Building the Kantorovich potential of five electrons on 10 sites of a simple cubic lattice

A finite lattice model has five electrons, at most one per site. The sites are A (1,1,0), B (0,0,1), C (0,1,1), D (1,1,1), E (2,1,1), F (2,0,2), G (1,1,2), H (2,1,2), J (1,2,2), K (1,1,3). The Coulomb pair energy 36/r is rounded to w = 36, 25, 21, 18, 16, 15, 12 at squared distances r² = 1, 2, 3, 4, 5, 6, 9. The mean occupations are ρ = A 0.4, B 0.4, C 0.5, D 0.7, E 0.5, F 0.4, G 0.7, H 0.5, J 0.5, K 0.4. A plan is a mixture of configurations (lists of occupied sites) with these means, and V is the least mean repulsion of any plan. No quantum state with these occupations has less.

The pair energies are
   B  C  D  E  F  G  H  J  K
A 21 25 36 25 15 18 16 16 12
B    36 25 16 16 21 15 15 15
C       36 18 15 25 16 21 16
D          36 21 36 25 25 18
E             25 25 36 21 16
F                25 36 16 21
G                   36 36 36
H                      25 25
J                         25

Given any potential u on the sites, call a configuration's repulsion minus its sum of u its net energy. If c is the lowest of the 252 net energies, averaging gives V ≥ c + Σ u_i ρ_i. Start from u = 0. The lowest configuration is ABFJK, so V ≥ c = 21 + 15 + 16 + 12 + 16 + 15 + 15 + 16 + 21 + 25 = 172.

If every lowest configuration has at most k electrons in a set S, but ρ(S) > k, raising u on S by δ gains δ(ρ(S) − k), until a fuller configuration ties. Each step scans many sets for an S with a large gain. It lists the configurations that are lowest, then one that ties with them soonest and its present net energy. A site written twice counts double, and is raised by 2δ.
1. S = DG has ρ = 1.4 but gets none from ABFJK. BDFJK has 1 there, at 197, so δ = 25. Now u = (0, 0, 0, 25, 0, 0, 25, 0, 0, 0), c = 172, V ≥ 207.
2. S = CDEGHJ has ρ = 3.4 but gets at most 2 from ABFJK, BDFJK. BDFGJ has 3 there, at 236 − 25 − 25 = 186, so δ = 14. Now u = (0, 0, 14, 39, 14, 0, 39, 14, 14, 0), c = 144, V ≥ 226.6.
3. S = ADEFGHK has ρ = 3.6 but gets 3 from BDFGJ, BDFJK. ACEFG has 4 there, at 216 − 14 − 14 − 39 = 149, so δ = 5. Now u = (5, 0, 14, 44, 19, 5, 44, 19, 14, 5), c = 129, V ≥ 229.6.
4. S = CDGH has ρ = 2.4 but gets at most 2 from ACEFG, ACEGK, BDFGJ, BDFJK. CDFGJ has 3 there, at 256 − 14 − 44 − 5 − 44 − 14 = 135, so δ = 6. Now u = (5, 0, 20, 50, 19, 5, 50, 25, 14, 5), c = 117, V ≥ 232.
5. S = BEH has ρ = 1.4 but gets at most 1 from ACEFG, ACEGK, BDFGJ, CDFGJ. ABDGH has 2 there, at 249 − 5 − 50 − 50 − 25 = 119, so δ = 2. Now u = (5, 2, 20, 50, 21, 5, 50, 27, 14, 5), c = 115, V ≥ 232.8.
6. S = ADEFGHJK has ρ = 4.1 but gets 4 from ABDGH, ACEFG, ACEGK, BDFGJ, BDHJK. ADFGJ has 5 there, at 244 − 5 − 50 − 5 − 50 − 14 = 120, so δ = 5. Now u = (10, 2, 20, 55, 26, 10, 55, 32, 19, 10), c = 95, V ≥ 233.3.
7. S = CDEGHJ has ρ = 3.4 but gets 3 from ABDGH, ACEFG, ACEGK, ADFGJ, BDFGJ, BDHJK. BDGHJ has 4 there, at 259 − 2 − 55 − 55 − 32 − 19 = 96, so δ = 1. Now u = (10, 2, 21, 56, 27, 10, 56, 33, 20, 10), c = 92, V ≥ 233.7.
8. S = ADEEHJ has ρ = 3.1 but gets at most 3 from ABDGH, ACEFG, ACEGK, ADFGJ, BDFGJ, BDGHJ, BDHJK, CDEFG, CDEGK, CDHJK. ACEGH has 4 there, at 240 − 10 − 21 − 27 − 56 − 33 = 93, so δ = 1. Now u = (11, 2, 21, 57, 29, 10, 56, 34, 21, 10), c = 89, V ≥ 233.8.

The lowest configurations can now be mixed into ρ, and such a plan attains the bound:
probability | configuration | repulsion | sum of u
0.3 | BDHJK | 25 + 15 + 15 + 15 + 25 + 25 + 18 + 25 + 25 + 25 = 213 | 124
0.2 | CDEFG | 36 + 18 + 15 + 25 + 36 + 21 + 36 + 25 + 25 + 25 = 262 | 173
0.1 | ACEFG | 25 + 25 + 15 + 18 + 18 + 15 + 25 + 25 + 25 + 25 = 216 | 127
0.1 | ACEGH | 25 + 25 + 18 + 16 + 18 + 25 + 16 + 25 + 36 + 36 = 240 | 151
0.1 | ACEGK | 25 + 25 + 18 + 12 + 18 + 25 + 16 + 25 + 16 + 36 = 216 | 127
0.1 | ADFGJ | 36 + 15 + 18 + 16 + 21 + 36 + 25 + 25 + 16 + 36 = 244 | 155
0.1 | BDGHJ | 25 + 21 + 15 + 15 + 36 + 25 + 25 + 36 + 36 + 25 = 259 | 170
Hence V = 0.3·213 + 0.2·262 + 0.1·216 + 0.1·240 + 0.1·216 + 0.1·244 + 0.1·259 = 233.8, which is 43.09 below the mean field, Σ_{i<j} w_ij ρ_i ρ_j = 276.89. Relative to that 43.09, the gap was 143% initially, 17% after step 2, 4.2% after step 4, 1.2% after step 6 and 0.23% after step 7.

Other starting points would have given:
trial potential | u, rounded | lowest | V ≥ | gap
the Hartree potential Σ_{j≠i} w_ij ρ_j | 98, 94, 107, 126, 113, 99, 126, 118, 105, 98 | ACEHK, ACHJK | 224.5 | 22%
the Fermi–Amaldi potential, 4/5 of Σ_{j≠i} w_ij ρ_j | 78, 75, 86, 101, 90, 79, 101, 94, 84, 78 | ABHJK | 218.4 | 36%
the potential of ρ less the one unit of charge nearest the site (its own first) | 76, 74, 89, 115, 95, 79, 115, 100, 87, 76 | BDHJK | 229.5 | 10%